Anisotropic intensity-dependent Rabi model: lowest level of a sector

A doublet (σz = ±1, σ₊ = σ₋† = |↑⟩⟨↓|) couples to an untruncated oscillator a. In units of a's quantum,
H = a†a + 2.5σz + 0.3(a√(a†a)σ₊ + √(a†a)a†σ₋) + 0.2(√(a†a)a†σ₊ + a√(a†a)σ₋).
Enclose the lowest energy E among the states that H connects to |0,↑⟩ (no quanta).

Bounds are rounded outwards (lower ones down, upper ones up). Gaps, misses and percentage errors come from the printed numbers.

a√(a†a)σ₋ annihilates |0,↑⟩, and √(a†a)a†σ₋ and √(a†a)a†σ₊ alternately generate |0,↑⟩, |1,↓⟩, |2,↑⟩, |3,↓⟩, |4,↑⟩, …. In this chain d(n) = ⟨n|H|n⟩ and β(n) = ⟨n−1|H|n⟩², counting sites from 0.
|2j,↑⟩: d(2j) = 2j + 2.5, β(2j) = 0.04(2j)².
|2j+1,↓⟩: d(2j+1) = (2j+1) − 2.5 = 2j − 1.5, β(2j+1) = 0.09(2j+1)².
Thus d = 2.5, −1.5, 4.5, 0.5, 6.5, 2.5, 8.5, 4.5, … and β = 0, 0.09, 0.16, 0.81, 0.64, 2.25, 1.44, 4.41, ….

For any weight q > 0, a link can lower the energy by at most qψ(n)² + (β/q)ψ(n−1)², by a completed square. So H ≥ diag R, with R(n) = d(n) − q(n) − β(n+1)/q(n+1) and q(0) = 0. The weights q(2j) = 0.4(2j) and q(2j+1) = 0.15(2j+1) give
R(2j) = 2j + 2.5 − 0.4(2j) − 0.6(2j+1) = 1.9,
R(2j+1) = 2j − 1.5 − 0.15(2j+1) − 0.1(2j+2) = 1.5j − 1.85.
So R = 1.9, −1.85, 1.9, −0.35, 1.9, … and E ≥ R(1) = −1.85.

Now keep sites 0 to 4 exact. For the tail, q(2j) = 0.5(2j) and q(2j+1) = 0.5(2j+1) give
R(2j) = 2j + 2.5 − 0.5(2j) − 0.18(2j+1) = 0.64j + 2.32,
R(2j+1) = 2j − 1.5 − 0.5(2j+1) − 0.08(2j+2) = 0.84j − 2.16.
Beyond site 4, R(n) ≥ R(5) = −0.48 ≥ x = −1.5507, so there the pivots of H − x, eliminated inwards by p(n) = d(n) − x − β(n+1)/p(n+1), are at least q(n). From q(5) = 2.5, rounding down:
p(4): 8.0507 − 2.25/2.5 → 7.1507
p(3): 2.0507 − 0.64/7.1507 → 1.9611
p(2): 6.0507 − 0.81/1.9611 → 5.6376
p(1): 0.0507 − 0.16/5.6376 → 0.0223
p(0): 4.0507 − 0.09/0.0223 → 0.0148
All are positive, so E ≥ −1.5507. The state ψ = (7, −100, 7, −3) has Σψ² = 10107 and Σdψ² = 122.5 − 15000 + 220.5 + 4.5 = −14652.5, and the links subtract 2(700√0.09 + 700√0.16 + 21√0.81) ≥ 1017.8, so ⟨H⟩ ≤ (−14652.5 − 1017.8)/10107 ≤ −1.5504.

The coupling lowers the level by S = d(1) − E ≈ 0.0506. Each row is a separate certificate, whose pivots keep more digits than the worked ones.
last site kept | lower (pivots) | upper (chain cut there) | gap/S | time
1 | −1.69 | −1.52 | 3.4 | 3 ms
2 | −1.5513 | −1.5486 | 0.053 | 3 ms
3 | −1.55088 | −1.55051 | 0.0073 | 4 ms
4 | −1.550600 | −1.550589 | 2.2e-4 | 4 ms
5 | −1.55059657 | −1.55059567 | 1.8e-5 | 4 ms
6 | −1.550595951 | −1.550595914 | 7.3e-7 | 4 ms

The bound −1.85 misses by 592% of S, of which 14% is ⟨R⟩ − R(1) and 86% the dropped squares. Uncertified, ⟨a†a⟩ ≈ 1.00 and ⟨σz⟩ ≈ −0.979.

Second-order perturbation theory about site 1 gives −1.5 − 0.09/4 − 0.16/6 ≈ −1.5492, which is too high by 2.8% of S. Without the even links (rotating-wave approximation) the lowest level is in the pair |0,↑⟩, |1,↓⟩, at 0.5 − √(2² + 0.09) ≈ −1.5224, which is too high by 56% of S.

With the couplings scaled by λ, new round weights, and the miss and S taken from each row's upper bound:
λ | bound from the least R | E | its miss/S
0.25 | −1.52250 | [−1.50308, −1.50307] | 633%
0.5 | −1.5900 | [−1.5124, −1.5123] | 632%
1.5 | −2.310 | [−1.619, −1.618] | 586%